Quantum Max Cut on the Frucht graph, with weights

On 12 qubits, hᵢⱼ = (1 − SWAPᵢⱼ)/2 projects on a singlet. Bound the top eigenvalue λ of Σ w hᵢⱼ over the 18 edges:
w = 3 on 1–7, 4–5, 9–10
w = 2 on 1–8, 2–3, 2–8, 3–4, 3–9, 4–10, 6–7, 6–11, 7–11, 8–12, 11–12
w = 1 on 1–2, 5–6, 5–10, 9–12

Bounds are rounded outwards (lower ones down, upper ones up). Percentages come from the printed bounds, and the share of λ that the matching achieves is rounded down.

Any state's score bounds λ from below. A maximum cut, {1,2,4,6,9,12} | {3,5,7,8,10,11}, misses 1–2, 5–10, 7–11, 9–12, and scores 30/2 as a product state. Singlets on the matching 1–7, 2–3, 4–5, 6–11, 8–12, 9–10 leave 1/4 on the other edges, and score 15 + 20/4 = 20.

From above, a star of d edges has Σh ≤ (d+1)/2, so the positive parts of 2⟨h⟩ − 1 form a fractional matching. Its dual, yᵢ + yⱼ ≥ w with y = 3 on {5}, 2 on {3,7,8,10,11} and 1 on {1,9} (0 elsewhere), gives λ ≤ (35 + 15)/2 = 25.

Squares of Hermitian operators are nonnegative, and expand by h² = h and {hᵢⱼ, hᵢₖ} = (hᵢⱼ + hᵢₖ − hⱼₖ)/2.
  (5 − h₁,₂ − 4h₁,₇ − 2h₁,₈)² = 25 − 6h₁,₂ − 18h₁,₇ − 11h₁,₈ − 2h₂,₇ − h₂,₈ − 4h₇,₈, weight 13
  (3 − 2(h₂,₃ + h₂,₈))² = 9 − 6(h₂,₃ + h₂,₈) − 2h₃,₈, weight 17
  (6 − 4h₂,₃ − 3h₃,₄ − 2h₃,₉)² = 36 − 22h₂,₃ − 18h₃,₄ − 13h₃,₉ − 6h₂,₄ − 4h₂,₉ − 3h₄,₉, weight 3
  (2 − (h₃,₄ + h₄,₅ + h₄,₁₀))² = 4 − 2(h₃,₄ + h₄,₅ + h₄,₁₀) − 0.5(h₃,₅ + h₃,₁₀ + h₅,₁₀), weight 57
  (3 − 2(h₄,₅ + h₅,₆))² = 9 − 6(h₄,₅ + h₅,₆) − 2h₄,₆, weight 14
  (6 − 2h₁,₈ − 4h₂,₈ − 3h₈,₁₂)² = 36 − 13h₁,₈ − 22h₂,₈ − 18h₈,₁₂ − 4h₁,₂ − 3h₁,₁₂ − 6h₂,₁₂, weight 2
  (6 − 2h₃,₉ − 5h₉,₁₀ − h₉,₁₂)² = 36 − 14h₃,₉ − 27.5h₉,₁₀ − 7.5h₉,₁₂ − 5h₃,₁₀ − h₃,₁₂ − 2.5h₁₀,₁₂, weight 9
  (3 − 2(h₈,₁₂ + h₁₁,₁₂))² = 9 − 6(h₈,₁₂ + h₁₁,₁₂) − 2h₈,₁₁, weight 13
  (7 − 4h₈,₁₂ − h₉,₁₂ − 5h₁₁,₁₂)² = 49 − 28h₈,₁₂ − 8.5h₉,₁₂ − 32.5h₁₁,₁₂ − 2h₈,₉ − 10h₈,₁₁ − 2.5h₉,₁₁, weight 2
  (3 − 2(h₄,₅ + h₄,₁₀ + h₅,₁₀))² = 9 − 6(h₄,₅ + h₄,₁₀ + h₅,₁₀), weight 9
  (3 − 2(h₆,₇ + h₆,₁₁ + h₇,₁₁))² = 9 − 6(h₆,₇ + h₆,₁₁ + h₇,₁₁), weight 28
The weighted sum is ≥ 0, with constant 13×25 + 17×9 + 3×36 + 57×4 + 14×9 + 2×36 + 9×36 + 13×9 + 2×49 + 9×9 + 28×9 = 1884. Dropping non-edges, each coefficient of −h should reach 84w:
  1–2: 13×6 + 2×4 = 86
  1–7: 13×18 = 234, short by 18
  1–8: 13×11 + 2×13 = 169
  2–3: 17×6 + 3×22 = 168
  2–8: 13×1 + 17×6 + 2×22 = 159, short by 9
  3–4: 3×18 + 57×2 = 168
  3–9: 3×13 + 9×14 = 165, short by 3
  4–5: 57×2 + 14×6 + 9×6 = 252
  4–10: 57×2 + 9×6 = 168
  5–6: 14×6 = 84
  5–10: 57×0.5 + 9×6 = 82.5, short by 1.5
  6–7: 28×6 = 168
  6–11: 28×6 = 168
  7–11: 28×6 = 168
  8–12: 2×18 + 13×6 + 2×28 = 170
  9–10: 9×27.5 = 247.5, short by 4.5
  9–12: 9×7.5 + 2×8.5 = 84.5
  11–12: 13×6 + 2×32.5 = 143, short by 25
Since h ≤ 1, λ ≤ (1884 + 61)/84 < 23.1548.

Diagonalization certifies 21.3722 ≤ λ ≤ 21.3723. Measured from the lower end, the stars are 17% off and these squares 8.3%. At level k of a hierarchy, a semidefinite program finds the best sum of squares of degree-k polynomials in Paulis or swaps:
  Pauli level 1 (66 moments): λ ≤ 28.0637, 31% off
  swap level 1 (1551 moments, 0.9 s): λ ≤ 21.7471, 1.8% off
  Pauli level 2 (1551 moments, 2 s): λ ≤ 21.4228, 0.24% off

Uncertified ⟨h⟩ at swap level 1 (in brackets, the top eigenstate): 0.25 (0.22) on 1–2, 0.88 (0.92) on 1–7, 0.50 (0.47) on 1–8, 0.76 (0.79) on 2–3, 0.63 (0.56) on 2–8, 0.59 (0.54) on 3–4, 0.51 (0.48) on 3–9, 0.79 (0.86) on 4–5, 0.48 (0.42) on 4–10, 0.61 (0.48) on 5–6, 0.16 (0.15) on 5–10, 0.48 (0.46) on 6–7, 0.68 (0.74) on 6–11, 0.29 (0.19) on 7–11, 0.68 (0.71) on 8–12, 0.90 (0.93) on 9–10, 0.34 (0.26) on 9–12, 0.73 (0.71) on 11–12. The relaxation puts 7.516 on the 21 pairs within {1,2,6,7,8,11,12}, where a total spin ≥ 1/2 allows (7 − 1)(7 + 3)/8 = 7.5. That constraint alone gains almost nothing.

By the printed squares alone, the matching achieves 20/23.1548 ≥ 86.3% of λ.